CO₅⁴⁵⁺ as a pentagonal pyramid: a lower bound from the local energy, built term by term

An electron moves around these fixed nuclei, with positions (x, y, z) in bohr:
  1: charge 6 at (0, 0, 0.203)
  2: charge 8 at (0.34, 0, −0.017)
  3: charge 8 at (0.105, 0.324, −0.017)
  4: charge 8 at (−0.275, 0.2, −0.017)
  5: charge 8 at (−0.275, −0.2, −0.017)
  6: charge 8 at (0.105, −0.324, −0.017)
E is the ground-state energy. In atomic units, without the constant repulsion between the nuclei, H = −∇²/2 + V, where V is the sum over the nuclei of −(charge)/(distance from the nucleus). Write Δ for ∇².
A variational calculation with many Gaussians gives E ≈ −128.76 (computed). The task is to prove a lower bound without a basis set.

Terms that are alike share a coefficient, and are written as sums:
  Σ is over all the nuclei
  Σ_A is over nucleus 1
  Σ_B is over nuclei 2, 3, 4, 5 and 6
  Σ_K is over the pairs (1, 2), (1, 3), (1, 4), (1, 5) and (1, 6), 0.40 apart
  Σ_L is over the pairs (2, 3), (2, 6), (3, 4), (4, 5) and (5, 6), 0.40 apart
Inside a sum, a is the electron's distance from the first nucleus and b from the second. So |∇a| = 1 and Δa = 2/a, and c = ∇a·∇b is the cosine of the angle between the directions to the two nuclei. Also r² = x² + y² + z².

The local energy of φ = exp(−S) is
  W = Hφ/φ = V + ΔS/2 − |∇S|²/2.
For any state ψ, integration by parts gives ⟨ψ|H − W|ψ⟩ = ∫|∇ψ − ψ∇φ/φ|²/2 ≥ 0, so E ≥ inf W (Barta's inequality). Here S must be finite inside the region. It may have cusps, but no kink across a surface, which would add a delta function to W. W is concave in the coefficients of S, so optimizing them is a convex problem with one constraint for each configuration, and only a few constraints are active. Adding a multiple of f to S changes W at the rate Δf/2 − ∇S·∇f. It can raise the best bound by at most its coefficient times the sum of these rates, weighted by the active constraints' Lagrange multipliers. Limits are for ε → 0⁺. Where W diverges, the constraint is that its leading coefficient is not negative, and the rates are those of that coefficient. The rates use the printed coefficients. Multipliers and optimized values are only computed. The multipliers add up to 1, apart from those where W diverges, and negligible ones are left out. “Proved” means that W ≥ the bound was verified for all configurations by interval arithmetic on boxes, with 1/r as a coordinate far away, and with each pole bounded through its coefficient. Proved bounds are rounded down, and the gaps and their percentages come from the bounds and E as printed.

Start with S = α Σ_A(a) + β Σ_B(a), a product of orbitals on all the nuclei. W's poles at the nuclei must not be negative, so α ≥ 6 and β ≥ 8. But far away all the ∇a are parallel, so |∇S|² tends to at least 2116, and the best bound is only −1058. S needs each cusp only near its own nucleus.

Each new term comes from a scan of simple ones, with additive constants sized from the variational calculation. Every candidate in turn is added, with all the coefficients roughly optimized, and one is picked by how close its bound comes to the computed E, with a penalty for a long formula. The other candidates shown are sampled afterwards, favouring those that gain, but leaving out any that beat it or nearly tie. Pairs of the candidates shown are tried too, though some may be skipped. A pair is kept only if it looks clearly better than those tried that include the term picked and have no tiny coefficient. The search also tries dropping a term that it added earlier, or changing any additive constant in it. These tries are reported only when they are adopted.

Round 1. About 150 candidates are tried for a term γf, including these:
  f = ln(Σ(exp(−15a))), for which, with m for the sum, ∇m = Σ((−15 exp(−15a))∇a), Δm = Σ((225 − 30/a) exp(−15a)) and Δf = Δm/m − |∇m|²/m².
  f = Σ_K(ln(0.1 + ab)), Δf = Σ_K(2a/(b(0.1 + ab)) + 2b/(a(0.1 + ab)) + 2c/(0.1 + ab) − a²/(0.1 + ab)² − b²/(0.1 + ab)² − 2abc/(0.1 + ab)²).
  f = Σ_A(1/(0.1 + a²)), Δf = Σ_A(8a²/(0.1 + a²)³ − 6/(0.1 + a²)²).
  f = Σ_L(1/(a² + b²)), Δf = Σ_L(−12/(a² + b²)² + 8a²/(a² + b²)³ + 8b²/(a² + b²)³ + 16abc/(a² + b²)³).
  f = ln(Σ(exp(−6a))), for which, with m for the sum, ∇m = Σ((−6 exp(−6a))∇a), Δm = Σ((36 − 12/a) exp(−6a)) and Δf = Δm/m − |∇m|²/m².
With all the coefficients optimized again:
  f | best γ | bound
  ln(Σ(exp(−15a))) | −0.46 | −151
  Σ_K(ln(0.1 + ab)) | 2.1 | −192
  Σ_A(1/(0.1 + a²)) | no gain (meaning under about 1% of what is left to gain)
  Σ_L(1/(a² + b²)) | no gain
  ln(Σ(exp(−6a))) | −1.7 | −134
Keep ln(Σ(exp(−6a))), so that S = α Σ_A(a) + β Σ_B(a) + γ ln(Σ(exp(−6a))).
With γ = −1.7, β = 0.6 and α = −0.3, E ≥ −134.6 is proved, which leaves a gap of 5.8 to the computed E.

Round 2. About 150 candidates are tried for a term δf, including these:
  f = 1/Σ(1/(0.1 + a)), for which, with m for the sum, ∇m = Σ((−1/(0.1 + a)²)∇a), Δm = Σ(2/(0.1 + a)³ − 2/(a(0.1 + a)²)) and Δf = 2|∇m|²/m³ − Δm/m².
  f = ln(5 Σ_A(exp(−8a)) + Σ_B(exp(−8a))).
  f = ln(5 Σ_A(exp(−10a)) + Σ_B(exp(−10a))).
  f = Σ_L(ln(0.1 + ab)), Δf = Σ_L(2a/(b(0.1 + ab)) + 2b/(a(0.1 + ab)) + 2c/(0.1 + ab) − a²/(0.1 + ab)² − b²/(0.1 + ab)² − 2abc/(0.1 + ab)²).
  f = √(0.1 + r²), Δf = 3/√(0.1 + r²) − r²/((0.1 + r²)√(0.1 + r²)).
With all the coefficients optimized again:
  f | best δ | bound
  1/Σ(1/(0.1 + a)) | −3.1 | −134.1
  ln(5 Σ_A(exp(−8a)) + Σ_B(exp(−8a))) | −0.21 | −133.7
  ln(5 Σ_A(exp(−10a)) + Σ_B(exp(−10a))) | −0.14 | −133.3
  Σ_L(ln(0.1 + ab)) | 0.32 | −133.8
  √(0.1 + r²) | 3.6 | −132.5
Keep √(0.1 + r²), so that S = α Σ_A(a) + β Σ_B(a) + γ ln(Σ(exp(−6a))) + δ√(0.1 + r²).
With δ = 4, γ = −1.92, β = −0.5 and α = −0.07, E ≥ −132.6 is proved, which leaves a gap of 3.8.
At the optimum, the active constraints are:
  (1) (−0.19, 0, 0.11), 0.21 from nucleus 1: multiplier 0.68
  (2) (−0.326, 0.237, −0.015), 0.063 from nucleus 4: multiplier 0.18
  (3) (0, 0, −0.04), 0.24 from nucleus 1: multiplier 0.14

Round 3. About 140 candidates are tried for a term ηf, including these:
  f = ln(Σ(exp(−10a))), for which, with m for the sum, ∇m = Σ((−10 exp(−10a))∇a), Δm = Σ((100 − 20/a) exp(−10a)) and Δf = Δm/m − |∇m|²/m².
  f = Σ_A(1/(0.03 + a²)), Δf = Σ_A(8a²/(0.03 + a²)³ − 6/(0.03 + a²)²).
  f = ln(0.7 Σ_A(exp(−15a)) + Σ_B(exp(−15a))).
  f = Σ_A(a²/(0.2 + a)), Δf = Σ_A(6/(0.2 + a) − 6a/(0.2 + a)² + 2a²/(0.2 + a)³).
With all the coefficients optimized again:
  f | rates at (1), (2), (3) | weighted sum | best η | bound
  ln(Σ(exp(−10a))) | 17, −32, 24 | 9.2 | 0.21 | −131.0
  Σ_A(1/(0.03 + a²)) | 93, 180, 190 | 120 | 0.012 | −131.7
  ln(0.7 Σ_A(exp(−15a)) + Σ_B(exp(−15a))) | 59, −60, 66 | 39 | 0.040 | −131.3
  Σ_A(a²/(0.2 + a)) | 2.15, −7.37, 0.644 | 0.23 | 2.5 | −132.0
Keep ln(Σ(exp(−10a))), so that S = α Σ_A(a) + β Σ_B(a) + γ ln(Σ(exp(−6a))) + δ√(0.1 + r²) + η ln(Σ(exp(−10a))).
With η = 0.2, δ = 5, γ = −2.43, β = −0.9 and α = −0.3, E ≥ −131.1 is proved, which leaves a gap of 2.3.
At the optimum, the active constraints are:
  (1) (−0.27, 0.25, 0.06), 0.092 from nucleus 4: multiplier 0.47
  (2) (−0.16, 0, 0.03), 0.24 from nuclei 1, 4 and 5: multiplier 0.35
  (3) (−0.14, 0.1, −0.07), 0.18 from nucleus 4: multiplier 0.17
  (4) (−0.16, 0, 0.26), 0.17 from nucleus 1: multiplier 0.01

Round 4. About 130 candidates are tried for a term ζf, including these:
  f = Σ_K(ab/(0.05 + a + b)), Δf = Σ_K(2a/(b(0.05 + a + b)) + 2b/(a(0.05 + a + b)) + 2c/(0.05 + a + b) − 2a(2 + c)/(0.05 + a + b)² − 2b(2 + c)/(0.05 + a + b)² + 4ab(1 + c)/(0.05 + a + b)³).
  f = ln(Σ(1/(0.5 + a)²)), for which, with m for the sum, ∇m = Σ((−2/(0.5 + a)³)∇a), Δm = Σ(6/(0.5 + a)⁴ − 4/(a(0.5 + a)³)) and Δf = Δm/m − |∇m|²/m².
  f = Σ_K(ln(0.1 + (a − b)²)), Δf = Σ_K(4(a − b)/(a(0.1 + (a − b)²)) − 4(a − b)/(b(0.1 + (a − b)²)) + 4(1 − c)/(0.1 + (a − b)²) + 8(a − b)²(c − 1)/(0.1 + (a − b)²)²).
  f = Σ_A(√(0.03 + a²)), Δf = Σ_A(3/√(0.03 + a²) − a²/((0.03 + a²)√(0.03 + a²))).
  f = Σ_K(ln(0.1 + ab)).
With all the coefficients optimized again:
  f | rates at (1), (2), (3), (4) | weighted sum | best ζ | bound
  Σ_K(ab/(0.05 + a + b)) | −4.9, 2.7, 0.19, −9.5 | −1.4 | −0.65 | −130.10
  ln(Σ(1/(0.5 + a)²)) | 4.1, −3.4, −1.6, 9.0 | 0.56 | 0.75 | −130.56
  Σ_K(ln(0.1 + (a − b)²)) | −22, 56, 50, −8.7 | 18 | 0.034 | −130.63
  Σ_A(√(0.03 + a²)) | −1.0, 2.4, 0.025, −0.39 | 0.37 | 2.2 | −130.41
  Σ_K(ln(0.1 + ab)) | −33, 26, 6.7, −54 | −5.8 | −0.19 | −130.18
Keep Σ_K(ab/(0.05 + a + b)), so that S = α Σ_A(a) + β Σ_B(a) + γ ln(Σ(exp(−6a))) + δ√(0.1 + r²) + η ln(Σ(exp(−10a))) + ζ Σ_K(ab/(0.05 + a + b)).
With ζ = −0.65, η = 0.17, δ = 4.4, γ = −2.39, β = −0.63 and α = 0.5, E ≥ −130.15 is proved, which leaves a gap of 1.4.
At the optimum, the active constraints are:
  (1) (−0.136, 0.099, −0.117), 0.20 from nucleus 4: multiplier 0.37
  (2) (−0.263, 0.25, 0.047), 0.082 from nucleus 4: multiplier 0.33
  (3) (−0.2, 0, 0.11), 0.22 from nucleus 1: multiplier 0.19
  (4) (−0.17, 0, 0.15), 0.18 from nucleus 1: multiplier 0.11
  (5) (ε, 0, 0.203), on nucleus 1: εW → α − 4.17γ − 9.2η + 4.45ζ − 6 (to three digits), multiplier 0.35

Round 5. About 130 candidates are tried for a term κf, including these:
  f = Σ_K(ln(a + b)), Δf = Σ_K(2/(a(a + b)) + 2/(b(a + b)) − 2(1 + c)/(a + b)²).
  f = √(0.03 + r²), Δf = 3/√(0.03 + r²) − r²/((0.03 + r²)√(0.03 + r²)).
  f = Σ_B(1/(0.01 + a²)), Δf = Σ_B(8a²/(0.01 + a²)³ − 6/(0.01 + a²)²).
  f = Σ_L(ln(a + b)), Δf = Σ_L(2/(a(a + b)) + 2/(b(a + b)) − 2(1 + c)/(a + b)²).
  f = Σ_B(ln(0.5 + a)), Δf = Σ_B(2/(a(0.5 + a)) − 1/(0.5 + a)²).
  f = Σ_K(1/(a + b)), Δf = Σ_K(−2/(a(a + b)²) − 2/(b(a + b)²) + 4(1 + c)/(a + b)³).
One more from the sample is left out, because its weighted sum of rates is unreliable.
With all the coefficients optimized again:
  f | rates at (1), (2), (3), (4), (5) | weighted sum | best κ | bound
  Σ_K(ln(a + b)) | −19, −24, 15, 11, 12 | −6.7 | −0.057 | −129.94
  √(0.03 + r²) | 2.0, −3.5, 0.54, −0.065, 0 | −0.32 | −0.53 | −129.99
  Σ_B(1/(0.01 + a²)) | 790, 180, 420, 420, 0 | 480 | 0.000066 | −130.08
  Σ_L(ln(a + b)) | 6.9, −25, 4.5, −5.0, 0 | −5.4 | −0.11 | −129.73
  Σ_B(ln(0.5 + a)) | 4.5, −9.0, 2.5, −1.0, 0 | −0.94 | −0.58 | −129.76
  Σ_K(1/(a + b)) | 44, 41, −14, −5.0, −30 | 16 | 0.018 | −129.97
Keep Σ_L(ln(a + b)), so that S = α Σ_A(a) + β Σ_B(a) + γ ln(Σ(exp(−6a))) + δ√(0.1 + r²) + η ln(Σ(exp(−10a))) + ζ Σ_K(ab/(0.05 + a + b)) + κ Σ_L(ln(a + b)).
With κ = −0.1, ζ = −0.68, η = 0.19, δ = 3.9, γ = −2.46, β = −0.29 and α = 0.54, E ≥ −129.76 is proved, which leaves a gap of 1.0.
At the optimum, the active constraints are:
  (1) (−0.18, 0, 0.02), 0.22 from nuclei 4 and 5: multiplier 0.28
  (2) (−0.258, 0.27, 0.029), 0.085 from nucleus 4: multiplier 0.27
  (3) (−0.14, 0.1, −0.06), 0.17 from nucleus 4: multiplier 0.27
  (4) (−0.15, 0, 0.29), 0.17 from nucleus 1: multiplier 0.18
  (5) (ε, 0, 0.203), on nucleus 1: εW → α − 4.17γ − 9.2η + 4.45ζ − 6 (to three digits), multiplier 0.57

Round 6. About 120 candidates are tried for a term νf, including these:
  f = Σ_L(ab/(0.05 + a + b)), Δf = Σ_L(2a/(b(0.05 + a + b)) + 2b/(a(0.05 + a + b)) + 2c/(0.05 + a + b) − 2a(2 + c)/(0.05 + a + b)² − 2b(2 + c)/(0.05 + a + b)² + 4ab(1 + c)/(0.05 + a + b)³).
  f = Σ_K((a − b)³), Δf = Σ_K(−6a²/b + 30a + 6b²/a − 30b − 12ac + 12bc).
  f = Σ_B(ln(0.05 + a)), Δf = Σ_B(2/(a(0.05 + a)) − 1/(0.05 + a)²).
  f = Σ_A(ln(0.01 + a²)), Δf = Σ_A(6/(0.01 + a²) − 4a²/(0.01 + a²)²).
  f = Σ_A(ln(0.05 + a)), Δf = Σ_A(2/(a(0.05 + a)) − 1/(0.05 + a)²).
  f = Σ_L(ln(a² + b²)), Δf = Σ_L(12/(a² + b²) − 4a²/(a² + b²)² − 4b²/(a² + b²)² − 8abc/(a² + b²)²).
With all the coefficients optimized again:
  f | rates at (1), (2), (3), (4), (5) | weighted sum | best ν | bound
  Σ_L(ab/(0.05 + a + b)) | 5.06, −4.51, 4.99, −11.2, 0 | −0.47 | −0.070 | −129.70
  Σ_K((a − b)³) | −0.64, 0.51, −0.54, 0.23, 2.5 | 1.3 | 0.18 | −129.58
  Σ_B(ln(0.05 + a)) | 24, −34, 21, −49, 0 | −5.6 | −0.0033 | −129.71
  Σ_A(ln(0.01 + a²)) | 4.4, −17, −6.3, −37, 0 | −12 | −0.032 | −129.47
  Σ_A(ln(0.05 + a)) | 1.5, −8.0, −3.2, −23, 20 | 4.7 | 0.017 | −129.67
  Σ_L(ln(a² + b²)) | 79.8, −64.5, 69.0, −103, 0 | 5.0 | 0.0068 | −129.70
Keep Σ_A(ln(0.01 + a²)), so that S = α Σ_A(a) + β Σ_B(a) + γ ln(Σ(exp(−6a))) + δ√(0.1 + r²) + η ln(Σ(exp(−10a))) + ζ Σ_K(ab/(0.05 + a + b)) + κ Σ_L(ln(a + b)) + ν Σ_A(ln(0.01 + a²)).
With ν = −0.032, κ = −0.12, ζ = −0.77, η = 0.184, δ = 3.8, γ = −2.47, β = −0.213 and α = 0.837, E ≥ −129.5 is proved, which leaves a gap of 0.74.

So far, S = 0.837 Σ_A(a) − 0.213 Σ_B(a) − 2.47 ln(Σ(exp(−6a))) + 3.8√(0.1 + r²) + 0.184 ln(Σ(exp(−10a))) − 0.77 Σ_K(ab/(0.05 + a + b)) − 0.12 Σ_L(ln(a + b)) − 0.032 Σ_A(ln(0.01 + a²))
gives E ≥ −129.5. The gap is 0.57% of the binding energy, −E.

The search went further. Those steps are left out, as each gained little or was not proved, but they did lead to a better bound. The best one proved is E ≥ −129.4, which leaves a gap of 0.64, and comes from
  S = 0.85 Σ_A(a) − 0.244 Σ_B(a) − 2.48 ln(Σ(exp(−6a))) + 4.14√(0.1 + r²) + 0.176 ln(Σ(exp(−10a))) − 0.8 Σ_K(ab/(0.05 + a + b)) − 0.144 Σ_L(ln(a + b)) − 0.035 Σ_A(ln(0.01 + a²)) − 0.001 Σ_L(1/(a² + b²)).